Grand potential of free fermions on the NiAs net with two types of bond at T = 1/2

The infinite NiAs net has sites A, B, C and D in each cell (r₁,r₂,r₃). With a bare letter meaning cell 0, the bonds of type 1 are the translates of A–B, A–B(1,0,0), A–B(0,1,0), B–C, B–C(1,0,0) and B–C(0,1,0); those of type 2 are the translates of A–D(0,0,−1), A–D(1,0,−1), A–D(0,1,−1), C–D, C–D(−1,0,0) and C–D(0,−1,0). Spinless fermions hop with the one-particle matrix h, whose elements are −3 on type 1 and −1 on type 2, with site energies 0 on A, C, D and 2 on B measured from the chemical potential. With Boltzmann's constant 1, bound W = 1/4 − T ln 2 − Ω, where Ω is the grand potential per site.

Bounds are rounded outwards (lower ones down, upper ones up), and the gaps between them come from the printed numbers.

Over h's eigenvalues ε, Ω = ⟨ε⟩/2 − T⟨ln 2cosh(ε/2T)⟩. So W is the mean of g(x) = (1/2) ln cosh(√x) over the spectrum of x = h². As a sum of T ln(1 + x/ν²) over Matsubara frequencies ν, g has derivatives of alternating sign. The absolute entries of h map the site weights (2, 3, 2, 1) to (30, 42, 30, 12), at most 15 times as much, so x ≤ 225.

Summing the squares in a row of hᵏ gives the diagonal of h²ᵏ.
At A and C, h²: 3×3² + 3×1² = 30; h⁴: 30² + 3×18² + 6×10² + 3×9² + 3×6² + 3×2² + 3×1² = 2838; h⁶: 3×297² + 3×114² + 6×57² + 3×55² + 54² + 3×45² + 3×36² + 3×22² + 12×18² + 3×15² + 6×11² + 6×9² + 3×6² + 6×3² = 352452.
At B, h²: 6×3² + 2² = 58; h⁴: 58² + 6×18² + 2×9² + 6×6² + 12×3² = 5794; h⁶: 6×297² + 224² + 6×114² + 6×72² + 12×57² + 2×18² + 6×15² + 18×6² + 12×3² = 730252.
At D, h²: 6×1² = 6; h⁴: 2×9² + 6² + 12×3² + 6×2² = 330; h⁶: 6×55² + 6×45² + 6×22² + 8×18² + 12×11² + 12×9² + 12×6² = 38652; h⁸: 2×936² + 12×492² + 330² + 6×176² + 2×135² + 12×120² + 12×90² + 12×72² + 12×60² + 6×44² + 12×36² + 6×22² + 36×18² + 12×9² = 5406282.

For k = 0, 1, …, the moments mₖ = ⟨xᵏ⟩ begin 1, 31, 2950, 368452, 52061338, 7918354066, 1266185114236. The means of (225 − x)xᵏ begin 194, 4025, 295298, 30840362, 3795446984, 515444550614.

A Gauss, Radau or Lobatto rule replaces the spectrum by a few weighted nodes with the same moments up to order K, fixing none, one or both ends of x's range as nodes. The others are the roots of a polynomial that is orthogonal under the weight which vanishes at those ends. The rule integrates a Hermite interpolant of g, whose remainder has one sign, so rules with a node at 0 give lower bounds and the others upper bounds.
K = 1: Lobatto gives (194/225) g(0) + (31/225) g(225), so W ≥ 0.985.
   Gauss gives g(31), so W ≤ 2.438.
K = 2: Radau gives 0.6742 g(0) + (961/2950) g(2950/31), so W ≥ 1.476.
   Radau gives 0.9498 g(4025/194) + 0.05020 g(225) ≈ 1.8340 + 0.3591, so W ≤ 2.194.
K = 3: Lobatto gives 0.6184 g(0) + 0.3618 g(73.37) + 0.019804 g(225) ≈ 0 + 1.4241 + 0.1417, so W ≥ 1.565.
   Gauss, from the roots of 221x² − 30778x + 302168, gives 0.8274 g(10.63) + 0.1726 g(128.6) ≈ 1.063 + 0.919, so W ≤ 1.982.
K = 4: Radau, from the roots of x² − 193.77x + 6554.1, gives 0.5336 g(0) + 0.3665 g(43.66) + 0.09991 g(150.1) ≈ 0 + 1.084 + 0.577, so W ≥ 1.661.
   Radau, from the roots of x² − 116.7x + 898.9, gives 0.7838 g(8.292) + 0.2070 g(108.4) + 0.009161 g(225) ≈ 0.858 + 1.006 + 0.066, so W ≤ 1.930.

Gaps are relative to the last row's midpoint, W ≈ 1.79, and some odd K are skipped.
K | W ≥ | W ≤ | gap/W
5 | 1.691 | 1.874 | 10%
6 | 1.726 | 1.854 | 7.2%
7 | 1.739 | 1.830 | 5.1%
8 | 1.756 | 1.822 | 3.7%
10 | 1.770 | 1.806 | 2.0%
12 | 1.778 | 1.798 | 1.1%
14 | 1.782 | 1.794 | 0.67%
These rules and 14 exact moments took 0.6 s. The high-temperature series begins 31/4 − 1475/12 + 184226/45 − 63217339/360 ≈ −171625, with growing terms. Over a range of T, K = 8 gives:
T | W ≥ | W ≤
2 | 1.21179 | 1.21220
1 | 1.548 | 1.562
1/2 | 1.756 | 1.822
1/4 | 1.863 | 1.987
1/8 | 1.917 | 2.073

Now reverse the hopping's sign on the bonds B–C and C–D(−1,0,0) and their translates.
At A, h²: 3×3² + 3×1² = 30; h⁴: 30² + 18² + 6×10² + 3×9² + 3×6² + 2² + 3×1² = 2182; h⁶: 2×243² + 189² + 2×60² + 2×57² + 54² + 2×53² + 51² + 36² + 2×20² + 11×18² + 2×11² + 13×9² + 2×6² + 13×3² = 185796.
At B, h²: 6×3² + 2² = 58; h⁴: 58² + 2×18² + 9² + 6×6² + 13×3² = 4426; h⁶: 2×243² + 237² + 231² + 224² + 189² + 183² + 2×72² + 2×60² + 2×57² + 54² + 2×51² + 48² + 18² + 2×9² + 16×6² + 24×3² = 382780.
At C, h²: 3×3² + 3×1² = 30; h⁴: 30² + 18² + 2×10² + 3×9² + 4×8² + 3×6² + 2² + 3×1² = 2038; h⁶: 237² + 231² + 183² + 2×54² + 2×51² + 48² + 36² + 35² + 33² + 2×27² + 10×18² + 17² + 16² + 13×9² + 2×7² + 6² + 11×3² + 2² = 166500.
At D, h²: 6×1² = 6; h⁴: 9² + 6² + 13×3² + 2×2² = 242; h⁶: 2×53² + 51² + 35² + 33² + 2×27² + 2×20² + 4×18² + 17² + 16² + 2×11² + 24×9² + 2×7² + 13×6² + 2² = 17388.
The moments become 1, 31, 2222, 188116, 17335930, 1686955666, …, first differing at m₂. With the same K for both models, it takes K = 7 to prove that this lowers Ω, by W ≥ 1.854 against the old bound, W ≤ 1.830.